When does the finite-range well −r⁴ ln r first bind in the s wave? Pointwise and averaged bounds

Take H = −∇² − g v(r) (ħ = 1, mass ½) in the continuum in three dimensions, with v(r) = −r⁴ ln r for r < 1 and v = 0 beyond. Bound states with ℓ = 0 appear at g = g₁, g₂, …. Write the radial function at zero energy as f, and bound g₁ by iterating from f₀ = 1. Compare the start 1 − r⁴/5, and the case of ℓ = 1.

Bounds are rounded outwards (lower ones down, upper ones up), and Temple's parameter ρ is rounded down. Errors and gaps come from the printed numbers.

Let h = Gf be the bounded solution of −h″ − 2h′/r = v f on r ≤ 1 with h′(1) = −h(1), which joins on to the radial function 1/r outside. G has a positive kernel and eigenvalues 1/gⱼ, so g₁ lies between the extremes of f/Gf for any positive f (Collatz–Wielandt). Put fₙ₊₁ = Gfₙ.

v f₀ = −r⁴ ln(r)
f₁ = 1/36 − 13r⁶/1764 + r⁶ ln(r)/42
f₀/f₁ has its minimum 1/(1/36) = 36 at r = 0, and has its maximum 1/(1/49) = 49 at r = 1.
v f₁ = −r⁴ ln(r)/36 + 13r¹⁰ ln(r)/1764 − r¹⁰ ln²(r)/42
f₂ = 11/15876 − 13r⁶/63504 + r⁶ ln(r)/1512 + 1877r¹²/139518288 − 43r¹² ln(r)/447174 + r¹² ln²(r)/6552
f₁/f₂ has its minimum (1/36)/(11/15876) = 441/11 ≈ 40.091 at r = 0, and has its maximum (1/49)/(54/107653) = 2197/54 ≈ 40.685 at r = 1. Then f₃ is found in the same way, but not written out.

G is symmetric, so aᵢ₊ⱼ = ∫₀¹ r² v fᵢ fⱼ dr depends only on i + j, and each aₖ/aₖ₊₁ is a Rayleigh quotient above g₁.
a₀ = 1/49 ≈ 0.02040816
a₁ = 1/1764 − 1/22932 − 1/46137 = 54/107653 ≈ 0.0005016117, a₀/a₁ = 2197/54 ≈ 40.68519
a₂ ≈ 0.00001239915, a₁/a₂ = 344829366/8523707 ≈ 40.45533
a₃ ≈ 3.065839×10⁻⁷, a₂/a₃ ≈ 40.44293
a₄ ≈ 7.580793×10⁻⁹, a₃/a₄ ≈ 40.44219

Temple's inequality needs a number ρ ≤ g₂. Here Tr G = ∫₀¹ r v dr = 1/36 ≈ 0.027778, so g₁ ≤ a₁/a₂ ≤ 40.46 gives g₂ ≥ 1/(1/36 − 1/40.46) ≥ 326. With ρ = 326, g₁ ≥ (ρaₖ₊₁ − aₖ)/(ρaₖ₊₂ − aₖ₊₁) if the numerator is positive, and k = 0 gives about 0.143117/0.00354051. The row for fₙ gives the extremes of fₙ₋₁/fₙ, and then Temple's lower and Rayleigh's upper bound from the unrounded moments up to a₂ₙ, each pair with its relative gap.

iterate | least ratio | greatest | gap/g₁ | Temple | Rayleigh | gap/g₁
f₁ | 36.0 | 49.0 | 32% | 40.422 | 40.456 | 0.084%
f₂ | 40.09 | 40.69 | 1.5% | 40.442085 | 40.442191 | 0.00026%
f₃ | 40.418 | 40.456 | 0.094% | 40.44214143 | 40.44214184 | 1.0×10⁻⁶%

A validated node count gives 40.44214164 < g₁ < 40.44214165, and g₂ ≈ 652.3. Measured from the middle of that interval, the last step divided the least ratio's error by 15 and Rayleigh's by 250. Knowing g₂ ≥ 652 would raise Temple's bound at f₂ to 40.44214105, and cut its error from 0.00014% to 1.5×10⁻⁶%.

Starting instead from f₀ = 1 − r⁴/5:
v f₀ = −r⁴ ln(r) + r⁸ ln(r)/5
f₁ = 29/1125 − 13r⁶/1764 + r⁶ ln(r)/42 + 21r¹⁰/60500 − r¹⁰ ln(r)/550
f₀/f₁ has an interior minimum just above 38.7 at r ≈ 0.35, and has its maximum (4/5)/(556/29645) = 5929/139 ≈ 42.655 at r = 1. Then f₂ is found in the same way, but not written out.
a₀ = 1/49 − 2/605 + 1/5625 = 576304/33350625 ≈ 0.01728016
a₁ ≈ 0.00042693127, a₀/a₁ ≈ 40.47526
a₂ ≈ 0.000010556097, a₁/a₂ ≈ 40.44405
So a₁/a₂ gives g₁ ≤ 40.4441, an error of 0.0048% instead of 0.034%, and f₁/f₂ lies between 40.30 and 40.532, a gap of 0.57% instead of 1.5%.

For ℓ = 1, the radial function is r f, −h″ − 4h′/r = v f with h′(1) = −3h(1), and aᵢ₊ⱼ = ∫₀¹ r⁴ v fᵢ fⱼ dr. From f₀ = 1:
v f₀ = −r⁴ ln(r)
f₁ = 1/108 − 5r⁶/972 + r⁶ ln(r)/54
f₀/f₁ has its minimum 1/(1/108) = 108 at r = 0, and has its maximum 1/(1/243) = 243 at r = 1.
v f₁ = −r⁴ ln(r)/108 + 5r¹⁰ ln(r)/972 − r¹⁰ ln²(r)/54
f₂ = 7/104976 − 5r⁶/104976 + r⁶ ln(r)/5832 + 17r¹²/2187000 − 13r¹² ln(r)/218700 + r¹² ln²(r)/9720
f₁/f₂ has its minimum (1/108)/(7/104976) = 972/7 ≈ 138.86 at r = 0, and has its maximum (1/243)/(22/820125) = 3375/22 ≈ 153.41 at r = 1.
a₀ = 1/81 ≈ 0.01234568
a₁ = 1/8748 − 1/43740 − 1/91125 = 22/273375 ≈ 0.00008047554, a₀/a₁ = 3375/22 ≈ 153.4091
a₂ = 7/8503056 − 1/4723920 − 1/9841500 + 17/964467000 + 13/1012690350 + 1/315059220 ≈ 5.435717×10⁻⁷, a₁/a₂ = 12835746/86699 ≈ 148.0495
a₃ ≈ 3.689175×10⁻⁹, a₂/a₃ ≈ 147.3423
a₄ ≈ 2.505641×10⁻¹¹, a₃/a₄ ≈ 147.2348
Tr G = 1/108 ≈ 0.0092593 and g₁ ≤ a₁/a₂ ≤ 148.1 allow ρ = 398. Temple's quotient at f₂ is about (9.24720×10⁻⁷)/(6.28327×10⁻⁹), so the moments give 147.171 ≤ g₁ ≤ 147.235, while f₁/f₂ lies between 138.8 and 153.5. These gaps are 0.043% and 10% of the node count's g₁ ≈ 147.2.